Temple's inequality for a particle on the 4-sphere

(a) A particle on the unit 4-sphere has H = −∇² + V with V = −2 cos θ + 4 cos²θ − 4 cos³θ (ħ²/2m = 1), where θ is the angle from a pole. E₀ is its lowest energy. Enclose E₀ from the mean and variance of H in simple states, with a proved bound on the next level.
(b) As in (a), with V = −2 cos θ + 10 cos²θ − 4 cos³θ.
(c) As in (a), with V = −2 cos θ + 16 cos²θ − 4 cos³θ.

Bounds are rounded outwards (lower ones down, upper ones up), and energy variances are rounded up. Gaps and percentages come from the rounded numbers as printed.

(a) The ground state has no node, so work among functions of θ alone. Here ∇²ψ = ψ″ + 3ψ′ cot θ, with weight sin³θ. With c = cos θ ∈ [−1, 1], V = −4c³ + 4c² − 2c.

Let E₁ be the next level in this sector. Without V, level n is n(n + 3). Since
  V + 2 = −4c³ + 4c² − 2c + 2 = (1 − c)(4c² + 2) ≥ 0
min–max gives E₁ ≥ 4 − 2 = 2.

If E₁ ≥ ρ, then (H − E₀)(H − ρ) ≥ 0, so a state of mean energy η < ρ and variance σ² gives Temple's bounds η − σ²/(ρ − η) ≤ E₀ ≤ η. Take ρ = 2.

For ψ = 1 + 3c/4, Hψ = −3c⁴ − c³ + 5c²/2 + c. Averaging over the normalized measure, ⟨cⁿ⁺²⟩/⟨cⁿ⟩ = (n + 1)/(n + 5) and odd moments vanish, so ⟨c²⟩ = 1/5, ⟨c⁴⟩ = 3/35, ⟨c⁶⟩ = 1/21 and ⟨c⁸⟩ = 1/33. Then
  ‖ψ‖² = ⟨9c²/16 + 3c/2 + 1⟩ = 9/80 + 1 = 89/80
  (ψ, Hψ) = ⟨−9c⁵/4 − 15c⁴/4 + 7c³/8 + 13c²/4 + c⟩ = −9/28 + 13/20 = 23/70
  ‖Hψ‖² = ⟨9c⁸ + 6c⁷ − 14c⁶ − 11c⁵ + 17c⁴/4 + 5c³ + c²⟩ = 3/11 − 2/3 + 51/140 + 1/5 = 787/4620
so η = (23/70)/(89/80) = 184/623 and σ² = (787/4620)/(89/80) − (184/623)² < 0.0659. Thus E₀ ≥ 184/623 − 0.0659/(2 − 184/623) > 0.2566.

For ψ = 1 + 2c/3 − c²/12, Hψ = c⁵/3 − 3c⁴ − 7c³/6 + 11c²/6 + 2c/3 + 1/6. With ⟨c¹⁰⟩ = 3/143 as well,
  ‖ψ‖² = ⟨c⁴/144 − c³/9 + 5c²/18 + 4c/3 + 1⟩ = 1/1680 + 1/18 + 1 = 5323/5040
  (ψ, Hψ) = ⟨−c⁷/36 + 17c⁶/36 − 113c⁵/72 − 283c⁴/72 + 163c²/72 + 7c/9 + 1/6⟩ = 17/756 − 283/840 + 163/360 + 1/6 = 1153/3780
  ‖Hψ‖² = ⟨c¹⁰/9 − 2c⁹ + 74c⁸/9 + 74c⁷/9 − 331c⁶/36 − 49c⁵/6 + 29c⁴/36 + 37c³/18 + 19c²/18 + 2c/9 + 1/36⟩ = 1/429 + 74/297 − 331/756 + 29/420 + 19/90 + 1/36 = 7303/60060
so η = (1153/3780)/(5323/5040) = 4612/15969 and σ² = (7303/60060)/(5323/5040) − (4612/15969)² < 0.0318. Thus E₀ ≥ 4612/15969 − 0.0318/(2 − 4612/15969) > 0.2702.

So 0.2702 ≤ E₀ ≤ 0.2889, a gap of 0.82% of the zero-point energy (2.29). Numerically (uncertified) E₀ ≈ 0.28735. On the same scale the lower bounds 0.2566 and 0.2702 miss it by 1.3% and 0.75%, and the upper bounds 0.2954 and 0.2889 by 0.35% and 0.068%. With the numerical E₁ ≈ 5.349 for ρ, the last state would give about 0.28253 (uncertified).

(b) With c = cos θ ∈ [−1, 1], V = −4c³ + 10c² − 2c.

Without V, level n is n(n + 3). Since
  V + 1/6 = −4c³ + 10c² − 2c + 1/6 = 6(c − 1/6)² + 4c²(1 − c) ≥ 0
min–max gives E₁ ≥ 4 − 1/6 = 23/6.

Take ρ = 23/6.

For ψ = 1 + c/2, (H − 2)ψ = −2c⁴ + c³ + 9c² − c − 2. Averaging over the normalized measure, ⟨cⁿ⁺²⟩/⟨cⁿ⟩ = (n + 1)/(n + 5) and odd moments vanish, so ⟨c²⟩ = 1/5, ⟨c⁴⟩ = 3/35, ⟨c⁶⟩ = 1/21 and ⟨c⁸⟩ = 1/33. Then
  ‖ψ‖² = ⟨c²/4 + c + 1⟩ = 1/20 + 1 = 21/20
  (ψ, (H − 2)ψ) = ⟨−c⁵ − 3c⁴/2 + 11c³/2 + 17c²/2 − 2c − 2⟩ = −9/70 + 17/10 − 2 = −3/7
  ‖(H − 2)ψ‖² = ⟨4c⁸ − 4c⁷ − 35c⁶ + 22c⁵ + 87c⁴ − 22c³ − 35c² + 4c + 4⟩ = 4/33 − 5/3 + 261/35 − 7 + 4 = 1121/385
so η = 2 + (−3/7)/(21/20) = 78/49 and σ² = (1121/385)/(21/20) − (20/49)² < 2.61. Thus E₀ ≥ 78/49 − 2.61/(23/6 − 78/49) > 0.427.

For ψ = 1 + c/2 − c²/2, (H − 1)ψ = 2c⁵ − 7c⁴ + 2c³ + 9c²/2 − c/2. With ⟨c¹⁰⟩ = 3/143 as well,
  ‖ψ‖² = ⟨c⁴/4 − c³/2 − 3c²/4 + c + 1⟩ = 3/140 − 3/20 + 1 = 61/70
  (ψ, (H − 1)ψ) = ⟨−c⁷ + 9c⁶/2 − 5c⁵/2 − 33c⁴/4 + 9c³/2 + 17c²/4 − c/2⟩ = 3/14 − 99/140 + 17/20 = 5/14
  ‖(H − 1)ψ‖² = ⟨4c¹⁰ − 28c⁹ + 57c⁸ − 10c⁷ − 61c⁶ + 25c⁵ + 73c⁴/4 − 9c³/2 + c²/4⟩ = 12/143 + 19/11 − 61/21 + 219/140 + 1/20 = 15637/30030
so η = 1 + (5/14)/(61/70) = 86/61 and σ² = (15637/30030)/(61/70) − (25/61)² < 0.43. Thus E₀ ≥ 86/61 − 0.43/(23/6 − 86/61) > 1.232.

For ψ = 1 + c/2 − c²/2 − c³/6, (H − 1)ψ = 2c⁶/3 + c⁵/3 − 20c⁴/3 − 5c³/6 + 9c²/2 + c/2. With ⟨c¹²⟩ = 1/65 as well,
  ‖ψ‖² = ⟨c⁶/36 + c⁵/6 + c⁴/12 − 5c³/6 − 3c²/4 + c + 1⟩ = 1/756 + 1/140 − 3/20 + 1 = 649/756
  (ψ, (H − 1)ψ) = ⟨−c⁹/9 − 7c⁸/18 + 23c⁷/18 + 155c⁶/36 − 10c⁵/3 − 113c⁴/12 + 7c³/6 + 19c²/4 + c/2⟩ = −7/594 + 155/756 − 113/140 + 19/20 = 2795/8316
  ‖(H − 1)ψ‖² = ⟨4c¹²/9 + 4c¹¹/9 − 79c¹⁰/9 − 50c⁹/9 + 449c⁸/9 + 133c⁷/9 − 2123c⁶/36 − 85c⁵/6 + 233c⁴/12 + 9c³/2 + c²/4⟩ = 4/585 − 79/429 + 449/297 − 2123/756 + 233/140 + 1/20 = 11821/49140
so η = 1 + (2795/8316)/(649/756) = 9934/7139 and σ² = (11821/49140)/(649/756) − (2795/7139)² < 0.127. Thus E₀ ≥ 9934/7139 − 0.127/(23/6 − 9934/7139) > 1.339.

So 1.339 ≤ E₀ ≤ 1.392, a gap of 3.6% of the zero-point energy (1.49). Numerically (uncertified) E₀ ≈ 1.3858. On the same scale the lower bounds 0.427, 1.232 and 1.339 miss it by 64%, 10% and 3.1%, and the upper bounds 1.592, 1.410 and 1.392 by 14%, 1.6% and 0.42%. With the numerical E₁ ≈ 7.560 for ρ, the last state would give about 1.3709 (uncertified).

(c) With c = cos θ ∈ [−1, 1], V = −4c³ + 16c² − 2c.

Without V, level n is n(n + 3). Since
  V + 1/8 = −4c³ + 16c² − 2c + 1/8 = 8(c − 1/8)² + c²(8 − 4c) ≥ 0
min–max gives E₁ ≥ 4 − 1/8 = 31/8.

Take ρ = 31/8.

For ψ = 1 + c/2, (H − 3)ψ = −2c⁴ + 4c³ + 15c² − 3c/2 − 3. Averaging over the normalized measure, ⟨cⁿ⁺²⟩/⟨cⁿ⟩ = (n + 1)/(n + 5) and odd moments vanish, so ⟨c²⟩ = 1/5, ⟨c⁴⟩ = 3/35, ⟨c⁶⟩ = 1/21 and ⟨c⁸⟩ = 1/33. Then
  ‖ψ‖² = ⟨c²/4 + c + 1⟩ = 1/20 + 1 = 21/20
  (ψ, (H − 3)ψ) = ⟨−c⁵ + 23c³/2 + 57c²/4 − 3c − 3⟩ = 57/20 − 3 = −3/20
  ‖(H − 3)ψ‖² = ⟨4c⁸ − 16c⁷ − 44c⁶ + 126c⁵ + 225c⁴ − 69c³ − 351c²/4 + 9c + 9⟩ = 4/33 − 44/21 + 135/7 − 351/20 + 9 = 13493/1540
so η = 3 + (−3/20)/(21/20) = 20/7 and σ² = (13493/1540)/(21/20) − (1/7)² < 8.33. Thus E₀ ≥ 20/7 − 8.33/(31/8 − 20/7) = −53134/9975 > −5.327.

For ψ = 1 + c/4 − 3c²/4, (H − 2)ψ = 3c⁵ − 13c⁴ + 3c³/2 + 19c²/2 − 3c/2 − 1/2. With ⟨c¹⁰⟩ = 3/143 as well,
  ‖ψ‖² = ⟨9c⁴/16 − 3c³/8 − 23c²/16 + c/2 + 1⟩ = 27/560 − 23/80 + 1 = 213/280
  (ψ, (H − 2)ψ) = ⟨−9c⁷/4 + 21c⁶/2 − 11c⁵/8 − 79c⁴/4 + 5c³ + 19c²/2 − 13c/8 − 1/2⟩ = 1/2 − 237/140 + 19/10 − 1/2 = 29/140
  ‖(H − 2)ψ‖² = ⟨9c¹⁰ − 78c⁹ + 178c⁸ + 18c⁷ − 1015c⁶/4 + 129c⁵/2 + 395c⁴/4 − 30c³ − 29c²/4 + 3c/2 + 1/4⟩ = 27/143 + 178/33 − 145/12 + 237/28 − 29/20 + 1/4 = 11467/15015
so η = 2 + (29/140)/(213/280) = 484/213 and σ² = (11467/15015)/(213/280) − (58/213)² < 0.93. Thus E₀ ≥ 484/213 − 0.93/(31/8 − 484/213) > 1.692.

So 1.692 ≤ E₀ ≤ 2.273, a gap of 25% of the zero-point energy (2.30). Numerically (uncertified) E₀ ≈ 2.2338. On the same scale the lower bounds −5.327 and 1.692 miss it by 329% and 24%, and the upper bounds 2.858 and 2.273 by 27% and 1.7%. With the numerical E₁ ≈ 9.631 for ρ, the last state would give about 2.1459 (uncertified).